Which occupied and virtual blocks of T1 and T2 matter: 10 electrons in 8 orbitals of the molecule COC(N)O with its C3–N bond stretched to 2.90 Å

The molecule C₂H₇NO₂ (SMILES COC(N)O, with its heavy atoms numbered from the left), with its C3–N bond stretched from 1.43 to 2.90 Å. Bond lengths in Å: C3–H9 1.10; N–H11 1.01. We keep 10 electrons in 8 localized RHF/6-31G orbitals, and freeze the other 32. Filled in the mean field: 1 = σ(C3–N), 2 = σ(N–H11), 3 = sp(O2), 4 = σ(C3–H9), 5 = sp(N). Empty: 6 = σ*(N–H11), 7 = σ*(C3–H9), 8 = σ*(C3–N).

H = Σ h_pq E_pq + ½ Σ (pq|rs)(E_pq E_rs − δ_qr E_ps), where E_pq = a_p†a_q + b_p†b_q, and a and b annihilate up and down electrons. Our bounds are for this finite model, defined by these rounded integrals, with h_pq = h_qp, (pq|rs) = (qp|rs) = (rs|pq) and all others zero. Repulsion integrals under 15 were replaced by their mean field. All energies are in millihartree.
h11 = −3304, h22 = −3882, h33 = −3204, h44 = −3213, h55 = −3684, h66 = −2819, h77 = −2286, h88 = −3195, h12 = −42, h13 = 19, h14 = −23, h15 = −66, h16 = −34, h17 = 24, h18 = 297, h24 = −1, h25 = −211, h26 = −458, h34 = 16, h35 = 2, h37 = −30, h38 = 18, h45 = −5, h47 = −198, h48 = −37, h56 = −48, h58 = 34, h68 = −7, h78 = −66
(11|11) = 428, (11|22) = 386, (11|33) = 217, (11|44) = 294, (11|55) = 419, (11|66) = 361, (11|77) = 283, (11|88) = 417, (22|22) = 756, (22|33) = 149, (22|44) = 151, (22|55) = 509, (22|66) = 675, (22|77) = 149, (22|88) = 341, (33|33) = 890, (33|44) = 258, (33|55) = 144, (33|66) = 145, (33|77) = 260, (33|88) = 264, (44|44) = 708, (44|55) = 170, (44|66) = 147, (44|77) = 642, (44|88) = 355, (55|55) = 762, (55|66) = 493, (55|77) = 165, (55|88) = 374, (66|66) = 659, (66|77) = 145, (66|88) = 322, (77|77) = 634, (77|88) = 343, (88|88) = 451
(12|12) = 26, (14|14) = 18, (15|15) = 36, (18|18) = 182, (25|25) = 29, (26|26) = 172, (28|28) = 20, (47|47) = 158, (48|48) = 23, (56|56) = 34, (58|58) = 30, (78|78) = 18
(11|12) = 17, (11|14) = 21, (11|15) = 19, (11|18) = −35, (11|26) = 77, (11|47) = 50, (11|48) = 18, (11|58) = −17, (22|13) = −16, (22|16) = 17, (22|17) = −19, (22|18) = −167, (22|25) = 22, (22|26) = 48, (22|38) = 15, (22|56) = 41, (33|18) = 66, (33|37) = 30, (33|38) = −69, (33|47) = 37, (33|78) = −17, (44|14) = −20, (44|17) = 34, (44|18) = 135, (44|47) = 24, (55|13) = −18, (55|17) = −17, (55|18) = −183, (55|25) = 31, (55|26) = 139, (55|38) = 18, (55|56) = −15, (55|68) = 20, (55|78) = 17, (66|13) = −15, (66|16) = 15, (66|17) = −17, (66|18) = −153, (66|56) = 32, (77|14) = −21, (77|17) = 32, (77|18) = 129, (88|14) = 19, (88|18) = 26, (88|26) = 72, (88|47) = 78, (88|48) = 17, (88|58) = −15
(12|28) = −22, (13|18) = 15, (14|47) = 20, (14|48) = 19, (15|58) = −32, (17|47) = −16, (18|26) = −58, (18|47) = 46, (18|78) = −15, (25|26) = 19, (25|56) = 23, (48|78) = 15

We want the energy E of the lowest singlet to within 0.1, using only some blocks of the three-index conditions. A block takes each factor from one class of the mean field's orbitals: occupied (o), {1,2,3,4,5}; virtual (v), {6,7,8}. The variational 2-RDM (two-electron reduced density matrix) lower bound, or bootstrap, is a semidefinite program. Its unknowns are the one- and two-body moments (expectation values), and it minimizes ⟨H⟩ under conditions that the true state meets. The moments that it finds, the minimizer, need not be those of any state. They can be taken real, and averaged over spin rotations. We start with the sum rules ⟨N⟩ = 10, ⟨E_pq N⟩ = 10⟨E_pq⟩ and ⟨S²⟩ = 0, and with ⟨O†O⟩ ≥ 0 for every O that removes two electrons (the P condition), adds two (Q) or moves one (G). At each step we try further conditions, shortlist them, and from that list keep the cheapest that meets the target, or else the cheapest that gains at least three quarters as much as the best. A new block can be a matrix of its own, or share one with other blocks, which adds the entries between them. If it joins the last matrix that we kept, we count only the rise in cost.

For orbital 1, say, α1 = a1†a1, β1 = b1†b1, α1′ = 1 − α1, n1 = E11, m1 = 2 − n1, S1 is its spin, and z1 and d1 project on zero and double occupation. A configuration lists the number of electrons in each orbital. The upper bound comes from a trial state, here the lowest singlet eigenvector, at −20589.475. Its main configurations, with their weights rounded down, are 22222000 74.1%, 02222002 18.1%, 12221002 1.9%, 22221001 1.8%, 12222001 1.2%, 20222200 0.60%. Numbers are computed in floating point unless they are called proved. Proved bounds are rounded outwards. Unproved energies and gains can be off by 1 in their last digit, as we round them so that they add up. Working uses the printed numbers, an expectation value given without working uses the unrounded moments, and a 0 may be a small number rounded.

Step 1. P, Q and G give −20592.687, which leaves a gap of 3.212. We show a few of the moments, rounded, in units of 10⁻⁴. We mostly pick ones that differ a lot from the trial state's, or that a test below depends on.
moment | meaning | trial state | minimizer
m1m4 | holes in σ(C3–N) times holes in σ(C3–H9) | 87 | 232
m4n6 | holes in σ(C3–H9) times electrons in σ*(N–H11) | 4 | 215
m4n7 | holes in σ(C3–H9) times electrons in σ*(C3–H9) | 338 | 382
m4n8 | holes in σ(C3–H9) times electrons in σ*(C3–N) | 98 | 261
n6n7 | electrons in σ*(N–H11) times electrons in σ*(C3–H9) | 4 | 216
E81E62 | electrons from σ(C3–N) to σ*(C3–N) and from σ(N–H11) to σ*(N–H11) | 566 | 748
E84E41 | electrons from σ(C3–H9) to σ*(C3–N) and from σ(C3–N) to σ(C3–H9) | 3 | −49
Against the trial state, the minimizer changes the terms of H that move no electrons by +4.13. Among the others, it saves most on moving two electrons from σ(C3–N) and σ(N–H11) to σ*(N–H11) and σ*(C3–N) (−2.12), then two electrons from σ(C3–N) and σ(C3–H9) to σ*(C3–H9) and σ*(C3–N) (−1.26), then an electron from σ(N–H11) to sp(N) (−1.01).
With K = n6 + n7 + n8 electrons excited, ⟨K(K − 1)⟩/⟨K⟩ would be 1 for double excitations alone. It is 1.00 in the trial state and 1.19 in the minimizer, whose excitations come in larger bunches.

To find the numbered tests, we scan thousands of simple three-index inequalities at the minimizer, and pick a few that it breaks, favouring short ones with a large estimated gain.

Erdahl's T1 condition is ⟨O†O + OO†⟩ ≥ 0 for any sum O of products of three annihilators. The three-body terms cancel.
(1) This tests a diagonal element of T1 on σ(C3–H9), σ*(C3–H9) and σ*(C3–N), with u = a4a7a8, writing (u,v) for ⟨u†v + vu†⟩.
(u,u) = ⟨α4α7α8 + α4′α7′α8′⟩ = ⟨½ m4 − ¼ m4n7 − ¼ m4n8 + ¼ n7n8 + ⅓ S4·S7 + ⅓ S4·S8 + ⅓ S7·S8⟩ = ½(200) − ¼(382) − ¼(261) + ¼(172) + ⅓(−11) + ⅓(4) + ⅓(−25) ≈ −28.4, which is impossible. The trial state gives 0.1.

T2 is like T1, but for products of a creator followed by two annihilators.
(2) This tests the amplitude for moving an electron from σ*(C3–H9) to σ*(C3–N) with the T2 operators u = E14a7, v = E84a7 and w = E14a8.
(u,u) = ⟨m4 − ½ m1m4 + ½ m1n7 − ½ m4n7 − 2 S1·S4⟩ = 200 − ½(232) + ½(172) − ½(382) − 2(−1) = −19, which is already impossible
(v,v) = ⟨n7 − ½ m4n7 + ½ m4n8 − ½ n7n8 − 2 S4·S8⟩ = 230 − ½(382) + ½(261) − ½(172) − 2(4) = 75.5
(w,w) = ⟨m4 − ½ m1m4 + ½ m1n8 − ½ m4n8 − 2 S1·S4⟩ = 200 − ½(232) + ½(7941) − ½(261) − 2(−1) = 3926
(u,v) = ⟨−½ E81n7 + E84E41⟩ = −½(−1) + (−49) = −48.5
(u,w) = ⟨½ E87m1 − ½ E87m4⟩ = ½(535) − ½(18) = 258.5
(v,w) = ⟨−½ E81E87⟩ = −½(−57) = 28.5
For O = 12u + 5v − w, (O,O) = 144(−19) + 25(75.5) + 3926 + 120(−48.5) − 24(258.5) − 10(28.5) = −9231.5, which is impossible. The trial state gives 2916.

A condition's cost is its number of Lagrange multipliers: one for an equation or inequality, and r(r + 1)/2 for each spin block with r rows, which makes 6304 for P, Q and G. Its least eigenvalue is that of its matrix at the current minimizer, in the moments' units, with a row for each distinct product of operators. Its gain is the rise in the bound when we add it and solve again.
condition | cost | least eigenvalue | gain
T1 on ooo | 875 | 7512 | 0.000
T1 on oov | 3315 | −40 | 0.647
T1 on ovv | 1155 | −34 | 0.313
T1 on vvv | 37 | 7490 | 0.000
T2 on o†oo | 9150 | −8.4 | 0.037
T2 on o†ov | 14175 | −36 | 0.638
T2 on o†vv | 1155 | 7478 | 0.000
T2 on v†oo | 3315 | 7489 | 0.000
T2 on v†ov | 5130 | −31 | 0.339
T2 on v†vv | 423 | −4.7 | 0.001
We keep T1 on oov, and the gap falls to 2.565.

Step 2.
moment | meaning | trial state | minimizer
m4n6 | holes in σ(C3–H9) times electrons in σ*(N–H11) | 4 | 135
m4n8 | holes in σ(C3–H9) times electrons in σ*(C3–N) | 98 | 239
n6n7 | electrons in σ*(N–H11) times electrons in σ*(C3–H9) | 4 | 132
E81E62 | electrons from σ(C3–N) to σ*(C3–N) and from σ(N–H11) to σ*(N–H11) | 566 | 759
E84E41 | electrons from σ(C3–H9) to σ*(C3–N) and from σ(C3–N) to σ(C3–H9) | 3 | −52

(3) This tests the amplitude for moving an electron from σ*(C3–H9) to σ*(C3–N) with the T1 operators u = a4a7b7, v = a4b7a8 and w = b4a7a8.
(u,u) = ⟨α4α7β7 + α4′α7′β7′⟩ = ⟨½ m4 + d7 − ½ m4n7⟩ = 1
(v,v) = ⟨α4β7α8 + α4′β7′α8′⟩ = ⟨½ m4 − ¼ m4n7 − ¼ m4n8 + ¼ n7n8 − ⅓ S4·S7 + ⅓ S4·S8 − ⅓ S7·S8⟩ = 20
(w,w) = ⟨β4α7α8 + β4′α7′α8′⟩ = ⟨½ m4 − ¼ m4n7 − ¼ m4n8 + ¼ n7n8 − ⅓ S4·S7 − ⅓ S4·S8 + ⅓ S7·S8⟩ = 0
(u,v) = ⟨a8†a7α4′ − a8†a7β7⟩ = ⟨−½ n7E87 + ⅙ E87m4 + ⅙ E84E47⟩ = 12
(u,w) = ⟨−a8†b4†b7a4⟩ = ⟨⅙ E87m4 − ⅓ E84E47⟩ = −1
(v,w) = ⟨−a4†b7†b4a7⟩ = ⟨⅔ S4·S7⟩ = −8
For O = 3u − 2v − 2w, (O,O) = 9(1) + 4(20) + 4(0) − 12(12) − 12(−1) + 8(−8) = −107, which is impossible. The trial state gives 61.

(4) This tests the amplitude for moving an electron from σ(C3–N) to σ*(C3–N) with the T2 operators u = b4†a4b8, v = b4†b1a4 and w = b4†b1a7.
(u,u) = ⟨α4β4′β8 + α4′β4β8′⟩ = ⟨½ m4 − z4 − ⅔ S4·S8⟩ = ½(197) − 89 − ⅔(6) = 5.5
(v,v) = ⟨β1α4β4′ + β1′α4′β4⟩ = ⟨½ m4 − z4 − ⅔ S1·S4⟩ = ½(197) − 89 − ⅔(−2) ≈ 10.8
(w,w) = ⟨β1β4′α7 + β1′β4α7′⟩ = ⟨½ m1 − ¼ m1m4 − ¼ m1n7 + ¼ m4n7 − ⅓ S1·S4 − ⅓ S1·S7 + ⅓ S4·S7⟩ = ½(4079) − ¼(219) − ¼(248) + ¼(375) − ⅓(−2) − ⅓(−2) + ⅓(−12) ≈ 2014
(u,v) = ⟨b8†b1α4′ − b8†b1β4′⟩ = ⟨⅙ E81m4 − ⅓ E84E41⟩ = ⅙(−10) − ⅓(−52) ≈ 15.7
(u,w) = ⟨−a4†b8†b1a7⟩ = ⟨−⅙ E41E87 − ⅓ E81E47⟩ = −⅙(−185) − ⅓(352) = −86.5
(v,w) = ⟨−a7†a4β1′ + a7†a4β4′⟩ = ⟨½ E74m4 − ⅓ E74m1 + ⅙ E71E14⟩ = ½(32) − ⅓(−240) + ⅙(−136) ≈ 73
For O = 13u − 11v + w, (O,O) = 169(5.5) + 121(10.8) + 2014 − 286(15.7) + 26(−86.5) − 22(73) ≈ −4095, which is impossible. The trial state gives 1376.

From here on we list a block on its own only if its least eigenvalue is negative, and among the six lowest for single blocks. We try only a few shared matrices: up to five that add a block to the last matrix that we kept and, from step 3, up to two that pair new blocks of the other type, T1 or T2. Where there are more to choose from, we compare their least eigenvalues, and favour low ones. We solve with 12 conditions, and list 7.
condition | cost | least eigenvalue | gain
T1 on ovv | 1155 | −12 | 0.151
T2 on o†ov | 14175 | −12 | 0.189
T2 on v†ov | 5130 | −9.3 | 0.074
T2 on v†vv | 423 | −6.6 | 0.002
T1 on oov and ooo in one matrix | 4175 | −12 | 0.135
T1 on oov and ovv in one matrix | 4980 | −36 | 1.029
T1 on oov and vvv in one matrix | 667 | −12 | 0.162
We keep T1 on oov and ovv in one matrix, and the gap falls to 1.536.

Step 3.
moment | meaning | trial state | minimizer
m2n7 | holes in σ(N–H11) times electrons in σ*(C3–H9) | 4 | 113
m4n6 | holes in σ(C3–H9) times electrons in σ*(N–H11) | 4 | 115
n6n7 | electrons in σ*(N–H11) times electrons in σ*(C3–H9) | 4 | 121
E81E62 | electrons from σ(C3–N) to σ*(C3–N) and from σ(N–H11) to σ*(N–H11) | 566 | 737
E81E74 | electrons from σ(C3–N) to σ*(C3–N) and from σ(C3–H9) to σ*(C3–H9) | −473 | −587

We solve with 12 conditions, and list 5.
condition | cost | least eigenvalue | gain
T2 on o†ov | 14175 | −1.4 | 0.024
T1 on oov, ovv and ooo in one matrix | 6125 | −14 | 0.391
T1 on oov, ovv and vvv in one matrix | 1042 | −9.3 | 0.161
T2 on o†ov and v†ov in one matrix | 36180 | −17 | 0.369
T2 on o†oo and o†ov in one matrix | 45825 | −13 | 0.200
We keep T1 on oov, ovv and ooo in one matrix, and the gap falls to 1.145.

Step 4.
moment | meaning | trial state | minimizer
m2n7 | holes in σ(N–H11) times electrons in σ*(C3–H9) | 4 | 84
m4n6 | holes in σ(C3–H9) times electrons in σ*(N–H11) | 4 | 89
n6n7 | electrons in σ*(N–H11) times electrons in σ*(C3–H9) | 4 | 93
E81E62 | electrons from σ(C3–N) to σ*(C3–N) and from σ(N–H11) to σ*(N–H11) | 566 | 728
E81E74 | electrons from σ(C3–N) to σ*(C3–N) and from σ(C3–H9) to σ*(C3–H9) | −473 | −569
Against the trial state, the minimizer changes the terms of H that move no electrons by +1.61. Among the others, it saves most on moving two electrons from σ(C3–N) and σ(N–H11) to σ*(N–H11) and σ*(C3–N) (−1.88), then two electrons from σ(C3–N) and σ(C3–H9) to σ*(C3–H9) and σ*(C3–N) (−0.89).

We solve with 10 conditions, and list 5.
condition | cost | least eigenvalue | gain
T2 on o†oo | 9150 | −0.02 | 0.000
T2 on o†ov | 14175 | −0.94 | 0.005
T1 on oov, ovv, ooo and vvv in one matrix | 1372 | −4.1 | 0.068
T2 on o†ov and v†ov in one matrix | 36180 | −16 | 0.276
T2 on o†oo and o†ov in one matrix | 45825 | −11 | 0.162
We keep T2 on o†ov and v†ov in one matrix, and the gap falls to 0.869.

Step 5.
moment | meaning | trial state | minimizer
m2m4 | holes in σ(N–H11) times holes in σ(C3–H9) | 4 | 73
m4n6 | holes in σ(C3–H9) times electrons in σ*(N–H11) | 4 | 79
n6n7 | electrons in σ*(N–H11) times electrons in σ*(C3–H9) | 4 | 81
E81E62 | electrons from σ(C3–N) to σ*(C3–N) and from σ(N–H11) to σ*(N–H11) | 566 | 654
E81E74 | electrons from σ(C3–N) to σ*(C3–N) and from σ(C3–H9) to σ*(C3–H9) | −473 | −528

We solve with 9 conditions, and list 4.
condition | cost | least eigenvalue | gain
T2 on o†ov, v†ov and o†oo in one matrix | 45150 | −5.2 | 0.235
T2 on o†ov, v†ov and o†vv in one matrix | 13755 | −7.8 | 0.144
T2 on o†ov, v†ov and v†oo in one matrix | 24915 | −6.7 | 0.219
T2 on o†ov, v†ov and v†vv in one matrix | 7983 | −1.2 | 0.045
We keep T2 on o†ov, v†ov and v†oo in one matrix, and the gap falls to 0.650.

Step 6.
moment | meaning | trial state | minimizer
m1m4 | holes in σ(C3–N) times holes in σ(C3–H9) | 87 | 123
m4n8 | holes in σ(C3–H9) times electrons in σ*(C3–N) | 98 | 142
n7n8 | electrons in σ*(C3–H9) times electrons in σ*(C3–N) | 119 | 165
E81 | an electron from σ(C3–N) to σ*(C3–N) | 496 | 501
E81E62 | electrons from σ(C3–N) to σ*(C3–N) and from σ(N–H11) to σ*(N–H11) | 566 | 618

We solve with 7 conditions, and list 3.
condition | cost | least eigenvalue | gain
T2 on o†ov, v†ov, v†oo and o†oo in one matrix | 56025 | −8.2 | 0.328
T2 on o†ov, v†ov, v†oo and o†vv in one matrix | 17580 | −6.9 | 0.157
T2 on o†ov, v†ov, v†oo and v†vv in one matrix | 10278 | −4.1 | 0.203
We keep T2 on o†ov, v†ov, v†oo and o†oo in one matrix, and the gap falls to 0.322.

Step 7.
moment | meaning | trial state | minimizer
m1n7 | holes in σ(C3–N) times electrons in σ*(C3–H9) | 136 | 150
m4n8 | holes in σ(C3–H9) times electrons in σ*(C3–N) | 98 | 117
n7n8 | electrons in σ*(C3–H9) times electrons in σ*(C3–N) | 119 | 139
E81 | an electron from σ(C3–N) to σ*(C3–N) | 496 | 491
E81E62 | electrons from σ(C3–N) to σ*(C3–N) and from σ(N–H11) to σ*(N–H11) | 566 | 593
Against the trial state, the minimizer changes the terms of H that move no electrons by +0.89. Among the others, it saves most on moving two electrons from σ(C3–N) and σ(N–H11) to σ*(N–H11) and σ*(C3–N) (−0.32), then an electron from σ(C3–N) to σ*(C3–N) (−0.17), then an electron from σ*(C3–H9) to σ*(C3–N) (−0.14).

We solve with 5 conditions, and list 2.
condition | cost | least eigenvalue | gain
T2 on o†ov, v†ov, v†oo, o†oo and o†vv in one matrix | 23955 | −3.5 | 0.139
T2 on o†ov, v†ov, v†oo, o†oo and v†vv in one matrix | 14103 | −2.5 | 0.158
We keep T2 on o†ov, v†ov, v†oo, o†oo and v†vv in one matrix, and the gap falls to 0.164.

We stop here, at our limit of seven steps.

T2′ extends T2 by letting each of its two squares add its own single annihilators, on any of the same orbitals, to O.
These seven additions cost 145643, and fall short of the target. Leaving out each matrix in turn would lose 0.009 and 0.981. For comparison, P, Q and G would leave 1.077 with all of T1 at a cost of 15792, or 0.071 with all of T2′ at a cost of 164856.

For the conditions that we kept, the Lagrange multipliers write H as a constant plus terms with nonnegative expectation values (a sum-of-squares certificate, too long to print). Rounding them and the trial state, checking in exact arithmetic and rounding the result outwards proves −20589.639 ≤ E ≤ −20589.474.
Evaluating the certificate in the trial state shows where the remaining gap is, rounded so as to add up: 0.010 in Q, 0.038 in G, 0.008 in T1 on oov, ovv and ooo in one matrix and 0.108 in T2 on o†ov, v†ov, v†oo, o†oo and v†vv in one matrix. The other condition has under 0.001.